Local energies for Rydberg atoms with blockade on a star with three arms

The bonds ⟨ij⟩ are 1–2, 1–3, 1–4. Each atom is 0 or 1 (excited, at energy δ), and bonded atoms are never both excited. Each allowed flip has amplitude −g. Enclose the lowest eigenvalue E₀ for
  (a) g = 2; δ = −3
  (b) g = 1 on site 1 and 2 elsewhere; δ = −1 on site 1 and −3 elsewhere
  (c) g = 3; δ = 4

Bounds are rounded outwards (lower ones down, upper ones up). Percentages come from the rounded numbers as printed.

(a) No off-diagonal element is positive, so by Perron–Frobenius some ground state is nonnegative and has every symmetry. Up to the site permutations (2 3 4) and (2 3), the amplitudes (with their weights) are ψ₁ on 0000 (1), ψ₂ on 1000 (1), ψ₃ on 0100 (3), ψ₄ on 0110 (3), ψ₅ on 0111 (1). The weight w counts the configurations that share an amplitude. H is symmetric for the squared norm Σ wψ², and ⟨H⟩ = Σ wψ(Hψ)/Σ wψ². On the amplitudes, H acts as
  (Hψ)₁ = −2ψ₂ − 6ψ₃
  (Hψ)₂ = −2ψ₁ − 3ψ₂
  (Hψ)₃ = −2ψ₁ − 3ψ₃ − 4ψ₄
  (Hψ)₄ = −4ψ₃ − 6ψ₄ − 2ψ₅
  (Hψ)₅ = −6ψ₄ − 9ψ₅
The row sums are −8, −5, −9, −12, −15, so E₀ ≥ −15 (Gershgorin).

For any positive ψ, the lowest level is a weighted average of the entry-by-entry ratios Hψ/ψ, as the overlap of ψ with that nonnegative ground state shows. So the least ratio is a lower bound (Barta), while ⟨H⟩ is an upper bound. ψ = (2, 1, 2, 3, 5) gives Hψ = (−14, −7, −22, −36, −63), with ratios −7, −7, −11, −12, −12.6. The least gives E₀ ≥ −63/5 = −12.6, and ⟨H⟩ = (−28 − 7 − 132 − 324 − 315)/(4 + 1 + 12 + 27 + 25) = −806/69 ≤ −11.6811.

ψ = (3, 1, 5, 9, 17) gives Hψ = (−32, −9, −57, −108, −207), with ratios of about −10.67, −9, −11.4, −12, −12.18. The least gives E₀ ≥ −207/17 ≥ −12.1765, and ⟨H⟩ = (−96 − 9 − 855 − 2916 − 3519)/(9 + 1 + 75 + 243 + 289) = −7395/617 ≤ −11.9854.

ψ = (12, 3, 23, 45, 89) gives Hψ = (−144, −33, −273, −540, −1071), with ratios of about −12, −11, −11.87, −12, −12.03. The least gives E₀ ≥ −1071/89 ≥ −12.0338, and ⟨H⟩ = (−1728 − 99 − 18837 − 72900 − 95319)/(144 + 9 + 1587 + 6075 + 7921) ≤ −12.0032.

Hence −12.0338 ≤ E₀ ≤ −12.0032, a gap of 1.0% of the trial energy's depth below the best unsymmetrized configuration (at −9). Numerically (uncertified) E₀ ≈ −12.0037, so the lower bound has 98% of the slack.

(b) Now
  (Hψ)₁ = −ψ₂ − 6ψ₃
  (Hψ)₂ = −ψ₁ − ψ₂
  (Hψ)₃ = −2ψ₁ − 3ψ₃ − 4ψ₄
  (Hψ)₄ = −4ψ₃ − 6ψ₄ − 2ψ₅
  (Hψ)₅ = −6ψ₄ − 9ψ₅
The row sums are −7, −2, −9, −12, −15, so E₀ ≥ −15.

ψ = (2, 1, 2, 3, 5) gives Hψ = (−13, −3, −22, −36, −63), with ratios −6.5, −3, −11, −12, −12.6. The least gives E₀ ≥ −63/5 = −12.6, and ⟨H⟩ = (−26 − 3 − 132 − 324 − 315)/(4 + 1 + 12 + 27 + 25) = −800/69 ≤ −11.5942.

ψ = (3, 1, 5, 9, 17) gives Hψ = (−31, −4, −57, −108, −207), with ratios of about −10.33, −4, −11.4, −12, −12.18. The least gives E₀ ≥ −207/17 ≥ −12.1765, and ⟨H⟩ = (−93 − 4 − 855 − 2916 − 3519)/(9 + 1 + 75 + 243 + 289) = −7387/617 ≤ −11.9724.

ψ = (12, 2, 23, 45, 89) gives Hψ = (−140, −14, −273, −540, −1071), with ratios of about −11.67, −7, −11.87, −12, −12.03. The least gives E₀ ≥ −1071/89 ≥ −12.0338, and ⟨H⟩ = (−1680 − 28 − 18837 − 72900 − 95319)/(144 + 4 + 1587 + 6075 + 7921) ≤ −11.9994.

Hence −12.0338 ≤ E₀ ≤ −11.9994, a gap of 1.1% of the trial energy's depth below the best unsymmetrized configuration (at −9). Numerically E₀ ≈ −12.0007, so the lower bound has 96% of the slack.

(c) Now
  (Hψ)₁ = −3ψ₂ − 9ψ₃
  (Hψ)₂ = −3ψ₁ + 4ψ₂
  (Hψ)₃ = −3ψ₁ + 4ψ₃ − 6ψ₄
  (Hψ)₄ = −6ψ₃ + 8ψ₄ − 3ψ₅
  (Hψ)₅ = −9ψ₄ + 12ψ₅
The row sums are −12, 1, −5, −1, 3, so E₀ ≥ −12.

ψ = (6, 2, 3, 2, 1) gives Hψ = (−33, −10, −18, −5, −6), with ratios −5.5, −5, −6, −2.5, −6. The least gives E₀ ≥ −6, and ⟨H⟩ = (−198 − 20 − 162 − 30 − 6)/(36 + 4 + 27 + 12 + 1) = −26/5 = −5.2.

ψ = (18, 6, 9, 5, 3) gives Hψ = (−99, −30, −48, −23, −9), with ratios of about −5.5, −5, −5.33, −4.6, −3. The least gives E₀ ≥ −11/2 = −5.5, and ⟨H⟩ = (−1782 − 180 − 1296 − 345 − 27)/(324 + 36 + 243 + 75 + 9) = −1210/229 ≤ −5.2838.

ψ = (77, 25, 37, 19, 10) gives Hψ = (−408, −131, −197, −100, −51), with ratios of about −5.30, −5.24, −5.32, −5.26, −5.1. The least gives E₀ ≥ −197/37 ≥ −5.3244, and ⟨H⟩ = (−31416 − 3275 − 21867 − 5700 − 510)/(5929 + 625 + 4107 + 1083 + 100) ≤ −5.2995.

Hence −5.3244 ≤ E₀ ≤ −5.2995, a gap of 0.47% of the trial energy's depth below the best unsymmetrized configuration (at 0). Numerically E₀ ≈ −5.2996, so the lower bound has over 99% of the slack.